Which solvable potential comes closest to a sum of two powers?

In the continuum in three dimensions, H = −∇² + V(r) (ħ = 1, mass ½), with V(r) = r − 15/r^(3/2). With n radial nodes, bound the levels (n = 0, ℓ = 0), (n = 0, ℓ = 1), (n = 1, ℓ = 1) and (n = 2, ℓ = 0) by pointwise comparison with solvable potentials. Errors, in brackets, are relative to the kinetic energy.

Bounds are rounded outwards (lower ones down, upper ones up). Errors and the gap come from the printed numbers.

Let U be V plus the centrifugal term. If U − W ≥ c everywhere, min–max puts each level above c plus W's level, and U − W ≤ c puts it below. Each c is proved in interval arithmetic, for rounded parameters. Only some of the forms tried are listed. On each side the last is the best, leaving aside any that barely improves on a simpler one. Errors are measured from the middle of the node count's interval.

For n = 0, ℓ = 0, U = r − 15/r^(3/2), and a validated node count gives −15118.1 < E < −15118.0, with a kinetic energy near 45400.
- The Kratzer form, W = s(s − 1)/r² − b/r, has the level −b²/(2n + 2s)². With s = 0.66 and b = 251: W = −0.2244/r² − 251/r and U − W ≥ 31.4, tightest at r ≈ 0.00090 and ∞. Adding −(251/1.32)² ≈ −36157.6 gives E ≥ −36127 (46%).
- The Eckart form, W = s(s − 1)α²/sinh²(αr) − bα coth(αr), has the level −b²/(2n + 2s)² − α²(n + s)² if b > 2α(n + s)². With α = 175, s = 0.78 and b = 357: W = −5255.25/sinh²(175r) − 62475 coth(175r) and U − W ≥ 50830.8, tightest at r ≈ 0.00066 and 0.0068. Adding −(357/1.56)² − 136.5² ≈ −71002.81 gives E ≥ −20173 (11%).
- The oscillator form, W = s(s − 1)/r² + b²r², has the level b(4n + 2s + 1). With s = 1 and b = 943: W = 889249r² and U − W ≤ −3297.7, tightest at r ≈ 0.040. Adding 943·3 ≈ 2829.0 gives E ≤ −468 (32%).
The gap is 43%. This is how far the two best curves lie from U:
r | 0.0012 | 0.0031 | 0.007 | 0.013 | 0.023
probability inside r | 2% | 15% | 50% | 83% | 98%
Eckart, below | 7616 | 4710 | 6 | 3086 | 7391
oscillator, above | 357547 | 83617 | 22358 | 6972 | 1473

For n = 0, ℓ = 1, U = r − 15/r^(3/2) + 2/r², and a validated node count gives −134.21 < E < −134.20, with a kinetic energy near 403.
- Kratzer, with s = 1.23 and b = 33.3: W = 0.2829/r² − 33.3/r and U − W ≥ 10.2, tightest at r ≈ 0.054 and 4.9. Adding −(33.3/2.46)² ≈ −183.24 gives E ≥ −174 (9.9%).
- Eckart, with α = 5.9, s = 1.53 and b = 54: W = 28.227429/sinh²(5.9r) − 318.6 coth(5.9r) and U − W ≥ 252.31, tightest at r ≈ 0.040 and 0.15. Adding −(54/3.06)² − 9.027² ≈ −392.91 gives E ≥ −140.6 (1.6%).
- Oscillator, with s = 2 and b = 27.5: W = 2/r² + 756.25r² and U − W ≤ −159, tightest at r ≈ 0.30. Adding 27.5·5 ≈ 137.5 gives E ≤ −21 (28%).

For n = 1, ℓ = 1, U = r − 15/r^(3/2) + 2/r², and a validated node count gives −21.50 < E < −21.49, with a kinetic energy near 67.1.
- Kratzer, with s = 1.04 and b = 29.4: W = 0.0416/r² − 29.4/r and U − W ≥ 9.55, tightest at r ≈ 0.072 and 4.4. Adding −(29.4/4.08)² ≈ −51.92 gives E ≥ −42.4 (31%).
- Eckart, with α = 2.5, s = 1.39 and b = 42.1: W = 3.388125/sinh²(2.5r) − 105.25 coth(2.5r) and U − W ≥ 88.81, tightest at r ≈ 0.048 and 0.49. Adding −(42.1/4.78)² − 5.975² ≈ −113.27 gives E ≥ −24.5 (4.5%).
- Oscillator, with s = 2 and b = 1.09: W = 2/r² + 1.1881r² and U − W ≤ −8.05, tightest at r ≈ 2.0. Adding 1.09·9 ≈ 9.81 gives E ≤ 1.8 (35%).

For n = 2, ℓ = 0, U = r − 15/r^(3/2), and a validated node count gives −70.7 < E < −70.6, with a kinetic energy near 213.
- Eckart, with α = 16, s = 0.62 and b = 243: W = −60.3136/sinh²(16r) − 3888 coth(16r) and U − W ≥ 3693.6, tightest at r ≈ 0.14. Adding −(243/5.24)² − 41.92² ≈ −3907.8 gives E ≥ −215 (68%).
- Oscillator, with s = 1 and b = 0.676: W = 0.456976r² and U − W ≤ −3.9, tightest at r ≈ 2.9. Adding 0.676·11 ≈ 7.4 gives E ≤ 4 (35%).
- The trigonometric Rosen–Morse form, W = s(s − 1)α²/sin²(αr) − bα cot(αr), has the level −b²/(2n + 2s)² + α²(n + s)² inside a wall at π/α. With α = 0.12, s = 1 and b = 28.8: W = −3.456 cot(0.12r) and U − W ≤ 16.3, tightest at r ≈ 0.63. Adding 0.36² − (28.8/6)² ≈ −22.9 gives E ≤ −6 (30%).

By these comparisons, the step from (n = 0, ℓ = 1) up to (n = 2, ℓ = 0) is between −194 and 135, which leaves their order open.